Onsager's lower bound for Au⁷⁺

The gold ion Au⁷⁺ has 72 electrons and a fixed nucleus, with H = Σᵢ(−½∇ᵢ² − 79/rᵢ) + W (continuum, nonrelativistic, atomic units), where W sums 1/rᵢⱼ over 2556 pairs. Bound its lowest energy E by replacing W with a one-electron potential.

Bounds are rounded outwards (lower ones down, upper ones up). Gaps and percentages come from the printed numbers.

The Hartree–Fock determinant [Xe] 4f¹⁴ 5d⁴ ⁵D gives E ≤ −17852. Its repulsion, 6540, is a spherical Hartree energy of 6875 less X = 335 for exchange and self-interaction. Dropping W leaves hydrogenic shells with 2, 8, 18, 32 and 12 electrons, so E ≥ −79²(2/2 + 8/8 + 18/18 + 32/32 + 12/50) ≥ −26462.

Smear each electron into a unit cloud ∝ exp(−|x − xᵢ|²/s²). By Newton's theorem two clouds repel by at most 1/rᵢⱼ, and the 72 clouds minus any screening charge σ have positive Coulomb energy, a square that we drop. If σ is a sum of Gaussians with charges q and radii a,

W ≥ Σᵢu(rᵢ) − D,  u(r) = Σq erf(r/√(a² + s²))/r − 1/(√(2π)s),  D = ΣΣqq′/√(π(a² + a′²)).

The electrons are now independent, so E is at least the sum of the 72 lowest levels of −½∇² − 79/r + u, less D. One Gaussian, with q = 55.9, a = 0.22 and s = 0.063, makes u = 55.9 erf(r/√0.052369)/r − 1/(0.063√(2π)) and D = 55.9²/(0.22√(2π)) ≤ 5666.45. Sturm counts bound the levels from below, per electron: 1s² −2852.05, 2s² −522.09, 2p⁶ −518.97, 3s² −127.14, 3p⁶ −121.89, 3d¹⁰ −110.43, 4s² −44.15, 4p⁶ −40.93, 4d¹⁰ −34.20, 5s² −25.99, 5p⁶ −24.67, 4f¹⁴ −24.22, 5d⁴ −22.04, so E ≥ −13255.14 − 5666.45 ≥ −18922.

Mean radii run from 0.019 to 1.3, so let each electron take, at each r, the allowed s that makes u largest. Each row refits the parameters (the first four rows start from the later ones), and its gap is measured from −17852.

Gaussians in σ | total charge | allowed widths | E ≥ | gap | gap/X | seconds
1 | 55.9 | 0.063 | −18922 | 1070 | 3.19 | 0.7
5 | 72 | 0.05 | −18527 | 675 | 2.01 | 0.7
4 | 71.9 | 0.03, 0.1 | −18295 | 443 | 1.32 | 0.7
5 | 72 | 0.022, 0.052, 0.13 | −18236 | 384 | 1.15 | 1
1 | 54.5 | all | −18717 | 865 | 2.58 | 0.5
2 | 66.8 | all | −18231 | 379 | 1.13 | 0.7
3 | 69.6 | all | −18186 | 334 | 0.997 | 2
4 | 71.5 | all | −18177 | 325 | 0.970 | 2
5 | 72 | all | −18176 | 324 | 0.967 | 2

Of the first row's gap, more Gaussians alone remove 37%, free widths alone 19%, and both 70%.

With the single width 0.05, (q, a) = (0.8, 0.052), (5.4, 0.062), (16, 0.13), (31.7, 0.35), (18.1, 0.89) gives D ≤ 6450.10 and, per electron, the lower bounds 1s² −2789.15, 2s² −482.55, 2p⁶ −473.46, 3s² −118.97, 3p⁶ −111.88, 3d¹⁰ −95.77, 4s² −33.38, 4p⁶ −30.04, 4d¹⁰ −23.25, 5s² −14.19, 4f¹⁴ −13.85, 5p⁶ −13.07, 5d⁴ −11.17, so E ≥ −12075.96 − 6450.10 ≥ −18527.

The last row's (q, a) = (1.6, 0.018), (5.6, 0.051), (15.2, 0.13), (32.4, 0.35), (17.2, 0.87) gives D ≤ 6827.55 (the unrounded sum of self-energies near 56.7, 245, 709, 1197, 136 and cross terms near 187, 209, 167, 35.7, 688, 579, 125, 1488, 335, 671). At a few radii, with one term for each Gaussian and the smeared electron's self-energy last, adding the terms as rounded:

r | best s | u(r) | screened charge 79 − ru
0.01 | 0.013 | 76 + 119 + 131 + 104 + 22 − 31 = 421 | 74.8
0.03 | 0.018 | 48 + 106 + 128 + 104 + 22 − 22 = 386 | 67.4
0.1 | 0.039 | 16.0 + 54.5 + 106.8 + 101.1 + 22.2 − 10.2 = 290.4 | 50.0
0.3 | 0.091 | 5.3 + 18.7 + 50.3 + 82.0 + 21.3 − 4.4 = 173.2 | 27.0
1 | 0.32 | 1.60 + 5.60 + 15.20 + 32.31 + 15.01 − 1.25 = 68.47 | 10.5
3 | 1.2 | 0.53 + 1.87 + 5.06 + 10.79 + 5.71 − 0.33 = 23.63 | 8.1

Its lowest levels, beside those of the bare nucleus:

subshell | electrons | −79²/2n² | level ≥ | running sum
1s | 2 | −3121 | −2714.49 | −5428.98
2s | 2 | −780 | −460.74 | −6350.46
2p | 6 | −780 | −444.72 | −9018.78
3s | 2 | −347 | −112.46 | −9243.70
3p | 6 | −347 | −104.59 | −9871.24
3d | 10 | −347 | −89.53 | −10766.54
4s | 2 | −195 | −27.92 | −10822.38
4p | 6 | −195 | −24.44 | −10969.02
4d | 10 | −195 | −17.91 | −11148.12
4f | 14 | −195 | −9.04 | −11274.68
5s | 2 | −125 | −7.77 | −11290.22
5p | 6 | −125 | −6.55 | −11329.52
5d | 4 | −125 | −4.50 | −11347.52

So E ≥ −11347.52 − 6827.55 ≥ −18176, and the gap of 324 is 1.8% of the upper bound's size and 5.0% of the repulsion. Deleting each Gaussian in turn, without refitting, costs 58, 335, 1077, 1565 and 151.

Evaluating each step in the determinant splits the gap (uncertified):

source | first row | last row
smearing | 439 | 140
square: clouds about their spherical mean | 250 | 179
square: that mean minus σ | 300 | 1
the rest: orbital relaxation, mesh and rounding | 81 | 4

The hole energy, u minus the potential of σ, stands in for exchange. Per electron:

orbital | ⟨r⟩ | s there | exchange | hole energy | ratio
1s | 0.019 | 0.015 | −27.7 | −42.2 | 1.5
2s | 0.081 | 0.033 | −11.4 | −19.9 | 1.7
2p | 0.068 | 0.030 | −11.3 | −22.0 | 1.9
3s | 0.20 | 0.064 | −5.74 | −10.4 | 1.8
3p | 0.19 | 0.062 | −5.61 | −11.0 | 2.0
3d | 0.17 | 0.057 | −5.44 | −11.6 | 2.1
4s | 0.45 | 0.13 | −3.03 | −5.47 | 1.8
4p | 0.45 | 0.13 | −2.87 | −5.48 | 1.9
4d | 0.46 | 0.13 | −2.58 | −5.34 | 2.1
4f | 0.48 | 0.14 | −2.09 | −4.93 | 2.4
5s | 1.0 | 0.32 | −1.08 | −2.24 | 2.1
5p | 1.1 | 0.36 | −0.924 | −2.09 | 2.3
5d | 1.3 | 0.44 | −0.757 | −1.73 | 2.3

Summed over the determinant's electrons, hole energies overshoot exchange by 29, 81, 103, 88 and 13 in shells n = 1, 2, 3, 4 and 5. The gap is 77 times the 5d orbital's binding energy, 4.23, far too coarse for ionization energies.